Binary alloy on the double hcp lattice, with V₁, V₁′, V₁″, W, ε_A and ε_B

The infinite double hcp lattice has sites (0,0,0), (0,0,2) of type A and (0,1,−1), (1,0,1) of type B, repeated with periods (1,1,0), (−1,2,0) and (0,0,4), with metric R² = x² + xy + y² + 2z². Each site has an occupation n = 0 or 1, and H = Σ V nᵢnⱼ + Σ W nᵢnⱼnₖ, counting each pair once, with couplings labelled by symmetry class. A solute atom also costs ε_A on type A and ε_B on type B. A solute atom has n = 1, and a host atom n = 0. W acts on every image of the equilateral triangle (0,0,0), (1,1,0), (1,0,1) (3 per site).

class | R² | example | pairs per site
1 | 3 | (0,0,0) to (1,0,1), A–B | 3
1′ | 3 | (0,0,0) to (1,1,0), A–A | 3/2
1″ | 3 | (1,0,1) to (0,2,1), B–B | 3/2

Bound the least energy per site E₀ at each concentration θ from 0 to 1, for (V₁, V₁′, V₁″, W, ε_A, ε_B) = (4, 1, 1, −1, 1, 0), (−8, 8, 7, 4, 5, 0) and (12, 4, 8, 1, 0, 9).

With spatial averages θ = ⟨n⟩, P = ⟨nᵢnⱼ⟩ and T = ⟨nᵢnⱼnₖ⟩, the energy per site is E = 3V₁P₁ + (3/2)V₁′P₁′ + (3/2)V₁″P₁″ + 3WT + (1/2)ε_A θ_A + (1/2)ε_B θ_B. An inequality that holds in every state of a small cluster can be averaged over all the cluster's symmetry images. That makes it a linear constraint on these moments in any configuration, periodic or not. Below, a, b, c, … are the values on a cluster's sites, in order, and brackets give the classes of their pairs. Coexisting domains of two structures attain the chord between their points (θ, E). Kanamori's method proves a chord to be E₀ by writing E minus the chord as a sum of nonnegative terms. Overall θ = (θ_A + θ_B)/2.

For (4, 1, 1, −1, 1, 0), E = (1/2)θ_A + 12P₁ + (3/2)P₁′ + (3/2)P₁″ − 3T. A search of periodic cells suggests these structures, with moments (θ_A, θ_B, P₁, P₁′, P₁″, T):
I: the pure host; (0, 0, 0, 0, 0, 0); θ = 0, E = 0
II: solute atoms only where 2x + 3z ≡ 1 mod 6 (12-site cell, space group Cmcm); (0, 1/3, 0, 0, 0, 0); θ = 1/6, E = 0
III: solute atoms only at (0,0,0), (0,2,1), (0,0,2), (2,0,3), with periods (2,2,0), (−2,4,0), (0,0,4) (16-site cell, space group P6₃/mmc); (1/4, 1/4, 0, 0, 0, 0); θ = 1/4, E = 1/8
IV: solute atoms only where 4x − y ≡ 0, 2, 7, 8, 10, 11, 13, 14, 19 mod 21 (28-site cell, space group P6₃/m); (1/7, 4/7, 0, 0, 2/7, 0); θ = 5/14, E = 1/2
V: host atoms on type A and solute atoms on type B; (0, 1, 0, 0, 1, 0); θ = 1/2, E = 3/2
VI: host atoms only where 2x + 2y + 3z ≡ 1 mod 6 (12-site cell, space group Cmcm); (1, 2/3, 2/3, 1, 1/3, 2/3); θ = 5/6, E = 17/2
VII: the pure solute; (1, 1, 1, 1, 1, 1); θ = 1, E = 25/2

On the equilateral triangle a (0,0,0), b (1,1,0), c (1,0,1) [types AAB; ac, bc in class 1; abc in T], ⟨ac(1−b) + bc(1−a)⟩ = 2P₁ − 2T, so L₁ = P₁ − T ≥ 0.
Chord I–II is exact, as E = 3L₁ + (1/2)θ_A + 9P₁ + (3/2)P₁′ + (3/2)P₁″ ≥ 0.
On the regular tetrahedron a (0,0,0), b (0,−1,1), c (1,0,1), d (−1,1,1) [types ABBB; ab, ac, ad in class 1; bc, bd, cd in 1″], the integer N = a+b+c+d has ⟨N⟩ = θ_A + 3θ_B and ⟨N²⟩ = θ_A + 3θ_B + 6P₁ + 6P₁″, so (N−1)(N−2) ≥ 0 gives L₂ = 1 − θ_A − 3θ_B + 3P₁ + 3P₁″ ≥ 0.
Chord II–III is exact, as E − ((3/2)θ − 1/4) = 3L₁ + (1/4)L₂ + (33/4)P₁ + (3/2)P₁′ + (3/4)P₁″ ≥ 0.
On the regular tetrahedron a (2,−1,0), b (0,0,0), c (1,1,0), d (1,0,1) [types AAAB; ad, bd, cd in 1; ab, ac, bc in 1′], N = a+b+c+d has ⟨N⟩ = 3θ_A + θ_B and ⟨N²⟩ = 3θ_A + θ_B + 6P₁ + 6P₁′, so (N−1)(N−2) ≥ 0 gives L₃ = 1 − 3θ_A − θ_B + 3P₁ + 3P₁′ ≥ 0.
Chord III–IV is exact, as E − ((7/2)θ − 3/4) = 3L₁ + (1/2)L₂ + (1/4)L₃ + (27/4)P₁ + (3/4)P₁′ ≥ 0.
On (0,0,0), (0,−1,1), (1,0,1) [types ABB; ab, ac in 1; bc in 1″], (a+b+c−1)(a+b+c−2) ≥ 0 gives L₄ = 1 − θ_A − 2θ_B + 2P₁ + P₁″ ≥ 0.
Chord IV–V is exact, as E − (7θ − 2) = 3L₁ + (1/2)L₃ + (3/2)L₄ + (9/2)P₁ ≥ 0.
On (0,0,0), (1,0,1) [types AB; in class 1], L₅ = ⟨(1−a)(1−b)⟩ = 1 − θ_A − θ_B + P₁ ≥ 0.
On (0,0,0), (1,1,0), (1,0,1) [types AAB; ac, bc in 1; ab in 1′; abc in T], L₆ = ⟨(1−a)(1−b)(1−c)⟩ = 1 − 2θ_A − θ_B + 2P₁ + P₁′ − T ≥ 0.
On the sites of L₂, N = a+b+c+d has ⟨N⟩ = θ_A + 3θ_B and ⟨N²⟩ = θ_A + 3θ_B + 6P₁ + 6P₁″, so (N−2)(N−3) ≥ 0 gives L₇ = 3 − 2θ_A − 6θ_B + 3P₁ + 3P₁″ ≥ 0.
Chord V–VI is exact, as E − (21θ − 9) = (3/2)L₁ + 6L₅ + (3/2)L₆ + (1/2)L₇ ≥ 0.
On (1,0,1), (0,2,1) [types BB; in class 1″], L₈ = ⟨(1−a)(1−b)⟩ = 1 − 2θ_B + P₁″ ≥ 0.
Chord VI–VII is exact, as E − (24θ − 23/2) = (3/2)L₁ + (15/2)L₅ + (3/2)L₆ + (3/2)L₈ + (1 − θ_A) ≥ 0.

The formation energies E − (25/2)θ are −25/12 (II), −3 (III), −111/28 (IV), −19/4 (V) and −23/12 (VI). A linear program at fixed θ also bounds E₀, starting from the range that the one-site moments leave each term alone (Fréchet's inequalities). The table gives its bound at the θ of II, III, IV, V and VI as larger clusters are admitted, and the worst gap there, relative to the 17/8 by which V beats a random arrangement with the same θ, which has E = 29/8.

θ | 1/6 | 1/4 | 5/14 | 1/2 | 5/6 | gap
each term alone (Fréchet) | −5/12 | −5/8 | −25/28 | −5/4 | 95/12 | 129%
plus L on ≤ 3 sites | 0 | 0 | 5/14 | 3/2 | 17/2 | 6.7%
plus L on ≤ 4 sites | 0 | 1/8 | 1/2 | 3/2 | 17/2 | 0

For (−8, 8, 7, 4, 5, 0), E = (5/2)θ_A − 24P₁ + 12P₁′ + (21/2)P₁″ + 12T. The candidates are:
I: θ = 0, E = 0
VIII: solute atoms only where 2x + 2y + 5z ≡ 0, 3, 7 mod 10 (20-site cell, space group Cmcm); (1/5, 2/5, 2/15, 0, 1/15, 0); θ = 3/10, E = −2
IX: solute atoms only where x + y + z ≡ 0 mod 2 (8-site cell, space group Pmma); (1/2, 1/2, 1/3, 1/6, 1/6, 1/6); θ = 1/2, E = −1
X: host atoms only where 2x + 2y + 5z ≡ 0, 3, 6 mod 10 (20-site cell, space group Cmcm); (3/5, 4/5, 8/15, 4/15, 3/5, 4/15); θ = 7/10, E = 7/5
XI: host atoms only where 2x + 3z ≡ 0 mod 6 (12-site cell, space group P6₃/mcm); (2/3, 1, 2/3, 1/3, 1, 1/3); θ = 5/6, E = 25/6
VII: θ = 1, E = 13

On the sites of L₄, (b+c−a)(b+c−a−1) ≥ 0 gives L₉ = θ_A − 2P₁ + P₁″ ≥ 0.
On the sites of L₂, N = b+c+d−a has ⟨N⟩ = −θ_A + 3θ_B and ⟨N²⟩ = θ_A + 3θ_B − 6P₁ + 6P₁″, so N(N−1) ≥ 0 gives L₁₀ = θ_A − 3P₁ + 3P₁″ ≥ 0.
On the regular tetrahedron a (2,−1,0), b (0,0,0), c (1,1,0), d (1,0,1) [types AAAB; ad, bd, cd in class 1; abd, acd, bcd in T], L₁₁ = ⟨abcd + d(1−a)(1−b)(1−c)⟩ = θ_B − 3P₁ + 3T ≥ 0.
Chord I–VIII is exact, as E + (20/3)θ = (7/2)L₉ + (7/3)L₁₀ + (10/3)L₁₁ + 12P₁′ + 2T ≥ 0.
On (1,0,1), (2,1,1), (0,2,1) [types BBB; all pairs in class 1″], (a+b+c−1)(a+b+c−2) ≥ 0 gives L₁₂ = 1 − 3θ_B + 3P₁″ ≥ 0.
On (0,0,0), (1,1,0), (1,0,1) [types AAB; ab in class 1′; abc in T], L₁₃ = ⟨ab(1−c)⟩ = P₁′ − T ≥ 0.
Chord VIII–IX is exact, as E − (5θ − 7/2) = 8L₁₁ + (7/2)L₁₂ + 12L₁₃ ≥ 0.
On (2,−1,0), (0,0,0), (1,1,0) [types AAA; all pairs in class 1′], (a+b+c−1)(a+b+c−2) ≥ 0 gives L₁₄ = 1 − 3θ_A + 3P₁′ ≥ 0.
On the sites of L₂, N = b+c+d−a has ⟨N⟩ = −θ_A + 3θ_B and ⟨N²⟩ = θ_A + 3θ_B − 6P₁ + 6P₁″, so (N−1)(N−2) ≥ 0 gives L₁₅ = 1 + 2θ_A − 3θ_B − 3P₁ + 3P₁″ ≥ 0.
Chord IX–X is exact, as E − (12θ − 7) = (9/2)L₁₁ + (3/2)L₁₃ + (7/2)L₁₄ + (7/2)L₁₅ ≥ 0.
On the sites of L₁, L₁₆ = ⟨c(1−a)(1−b)⟩ = θ_B − 2P₁ + T ≥ 0.
Chord X–XI is exact, as E − ((83/4)θ − 105/8) = (21/2)L₈ + (11/4)L₁₁ + (33/8)L₁₃ + (21/8)L₁₄ + (63/8)L₁₆ ≥ 0.
Chord XI–VII is exact, as E − (53θ − 40) = 24L₅ + (21/2)L₈ + 12L₁₃ + 24L₁₆ + (11/2)(1 − θ_B) ≥ 0.
The formation energies E − 13θ are −59/10 (VIII), −15/2 (IX), −77/10 (X) and −20/3 (XI). At θ = 5/6 the linear program's bound, with Fréchet's inequalities always kept, drops from 25/6 to 95/24 without L₁₆. No other single L matters there.

For (12, 4, 8, 1, 0, 9), E = (9/2)θ_B + 36P₁ + 6P₁′ + 12P₁″ + 3T. The candidates are:
I: θ = 0, E = 0
XII: solute atoms only where 4x + 3z ≡ 0, 2 mod 12 (12-site cell, space group P6₃22); (1/3, 0, 0, 0, 0, 0); θ = 1/6, E = 0
XIII: solute atoms only where 4x + 3z ≡ 0, 2, 4, 6 mod 12 (12-site cell, space group P6₃22); (2/3, 0, 0, 1/3, 0, 0); θ = 1/3, E = 2
XIV: solute atoms on type A and host atoms on type B; (1, 0, 0, 1, 0, 0); θ = 1/2, E = 6
XV: host atoms only where 2x + 2y + 3z ≡ 1, 3 mod 6 (12-site cell, space group Cmcm); (1, 1/3, 1/3, 1, 0, 1/3); θ = 2/3, E = 41/2
VI: θ = 5/6, E = 39
VII: θ = 1, E = 123/2

Chord I–XII is exact, as E = (9/2)θ_B + 36P₁ + 6P₁′ + 12P₁″ + 3T ≥ 0.
Chord XII–XIII is exact, as E − (12θ − 2) = (3/2)L₃ + (1/2)L₁₄ + (63/2)P₁ + 12P₁″ + 3T ≥ 0.
On a (0,1,−1), b (0,0,0), c (1,1,0), d (−1,2,0), e (1,0,1), f (0,2,1) [types BAAABB], add these lines, whose means follow the arrows:
  −(b + d) − 2c → −4θ_A
  −(a + e + f) → −3θ_B
  ab + ac + ad + be + ce + cf + df → 7P₁
  bc + cd → 2P₁′
  ef → P₁″
  −(abc + acd + bce + cdf) → −4T
Over 2⁶ states the least sum is −2, so L₁₇ = 2 − 4θ_A − 3θ_B + 7P₁ + 2P₁′ + P₁″ − 4T ≥ 0.
Chord XIII–XIV is exact, as E − (24θ − 6) = 3L₆ + (3/2)L₁₇ + (39/2)P₁ + (21/2)P₁″ + 12T ≥ 0.
Chord XIV–XV is exact, as E − (87θ − 75/2) = (3/2)L₂ + (15/2)L₄ + (45/2)L₅ + 6L₆ + 9L₁₆ ≥ 0.
Chord XV–VI is exact, as E − (111θ − 107/2) = 30L₅ + 6L₆ + 4L₇ + 9L₁₆ + (11/2)(1 − θ_A) ≥ 0.
Chord VI–VII is exact, as E − (135θ − 147/2) = 42L₅ + 6L₆ + 12L₈ + 9L₁₆ + (27/2)(1 − θ_A) ≥ 0.
The formation energies E − (123/2)θ are −41/4 (XII), −37/2 (XIII), −99/4 (XIV), −41/2 (XV) and −49/4 (VI).

The searches whose results were kept took 0.7 s.